Do 3pπ and 4fπ cross in FN¹⁵⁺?

An electron in ℝ³ has H = −½Δ − 9/r_A − 7/r_B in atomic units, with A and B fixed R apart. In ξ = (r_A+r_B)/R and η = (r_B−r_A)/R, the level 3pπ has axial angular momentum m = 1, one node in ξ and no node in η, and 4fπ has m = 1, no node in ξ and 2 nodes in η (the names are those of the united atom). Are their energies E(R) ever equal?

Bounds are rounded outwards (lower ones down, upper ones up). The column "apart by at least" and the percentage come from the printed bounds.

3pπ starts from charge 16's 3p as −128/9 + (1792/45)R². At large R, 3pπ becomes A's n = 3 parabolic state with n₁ = 1, n₂ = 0, at −9/2. There it is about −9/2 − 7/R + 7/(2R²).
4fπ starts from charge 16's 4f as −8 − (6/5)R². 2pπ, 3dπ and 4fπ never cross, so at large R they end at −81/8 (n = 2 on A), −49/8 (n = 2 on B) and −9/2 (n = 3 on A), 4fπ with parabolic numbers n₁ = 0, n₂ = 1. There it is about −9/2 − 7/R − 7/(2R²).
These series put 3pπ lower at small R and 4fπ lower at large R.

With E = −2p²/R², 2r_Ar_B(H−E) is the sum of X = −∂(ξ²−1)∂ + 1/(ξ²−1) + p²(ξ²−1) − 16Rξ on ξ > 1 and Y = −∂(1−η²)∂ + 1/(1−η²) + p²(1−η²) − 2Rη on |η| < 1. 3pπ pairs X's second eigenvalue α with Y's lowest β, and 4fπ the lowest with the third. As α + β grows with p and vanishes at the level, a level is above a trial energy exactly when its α + β > 0 there. On Laguerre and Legendre series, X and Y are diagonal plus a sum of squares. Dropping the squares beyond a cut gives exact floors under α and β, and zeroing the coefficients beyond it gives ceilings.
At R = 0.9 and p = 1.93, 3pπ has α ≤ −5.2 and β ≤ 4.7, so α + β ≤ −0.5; 4fπ has α ≥ −13.5 and β ≥ 14.0, so α + β ≥ 0.5. So 3pπ < −2(1.93/0.9)² < 4fπ.
At R = 1.5 and p = 3.1, 3pπ has α ≥ −7 and β ≥ 8, so α + β ≥ 1; 4fπ has α ≤ −18.2 and β ≤ 17.4, so α + β ≤ −0.8. So 4fπ < −2(3.1/1.5)² < 3pπ.
Hence they cross between 0.9 and 1.5. At 1.5, cuts at N Laguerre and L Legendre terms give:
N | L | 4fπ | 3pπ | apart by at least | time
3 | 4 | [−11.2, −8.8] | [−8.2, −7.9] | 0.6 | 20 ms
3 | 6 | [−9.038, −8.984] | [−7.992, −7.985] | 0.992 | 20 ms

Bisecting [0.9, 1.5], with cuts that enclose each level to 1/30 of their difference before rounding:
R | 3pπ | 4fπ | lower | N, L (each the larger of the two levels')
1.2 | [−8.64, −8.62] | [−9.02, −9.01] | 4fπ | 3, 7
1 | [−9.20, −9.18] | [−8.91, −8.90] | 3pπ | 3, 6
1.1 | [−8.896, −8.894] | [−8.976, −8.975] | 4fπ | 4, 7
1.05 | [−9.040, −9.037] | [−8.944, −8.943] | 3pπ | 4, 7
1.08 | [−8.951, −8.950] | [−8.964, −8.963] | 4fπ | 4, 7
1.06 | [−9.010, −9.008] | [−8.951, −8.950] | 3pπ | 4, 7
1.07 | [−8.980, −8.979] | [−8.958, −8.956] | 3pπ | 4, 7
1.075 | [−8.9652, −8.9650] | [−8.9604, −8.9603] | 3pπ | 4, 7
1.078 | [−8.9566, −8.9564] | [−8.9624, −8.9622] | 4fπ | 4, 7
A crossing lies in [1.075, 1.078], a range of 0.28%. The product RE falls as R grows, by the virial theorem, so the energy there is between 1.078×(−8.9565)/1.075 ≥ −8.982 and 1.075×(−8.965)/1.078 ≤ −8.940, using long cuts for 3pπ's floor at 1.078 and its ceiling at 1.075.

There, uncertified, 3pπ has kinetic energy 5.87, ⟨ξ⟩ = 1.89 and ⟨η⟩ = 0.33 in its eigenfunctions of X and Y, and 4fπ has 9.66, 1.73 and −0.03, so the slopes differ by 3.79/1.08 ≈ 3.5. Both have m = 1, yet the non-crossing rule fails, because α is a further conserved quantity: about −5.63 for 3pπ and −14.9 for 4fπ.

Since RE falls, on a stretch [x, y] the difference 3pπ − 4fπ is at least (y × 3pπ's floor at y − x × 4fπ's ceiling at x)/y:
on [2.22, 2.5], (2.22×8.2 − 2.5×6.9)/2.5 ≥ 0.381;
on [1.82, 2.22], (1.82×8.7 − 2.22×7.1)/2.22 ≥ 0.0324;
on [1.56, 1.82], (1.56×8.9 − 1.82×7.5)/1.82 ≥ 0.128;
on [1.5, 1.56], (1.5×8.9 − 1.56×7.9)/1.56 ≥ 0.657.
That excludes a crossing from 1.5 to 2.5.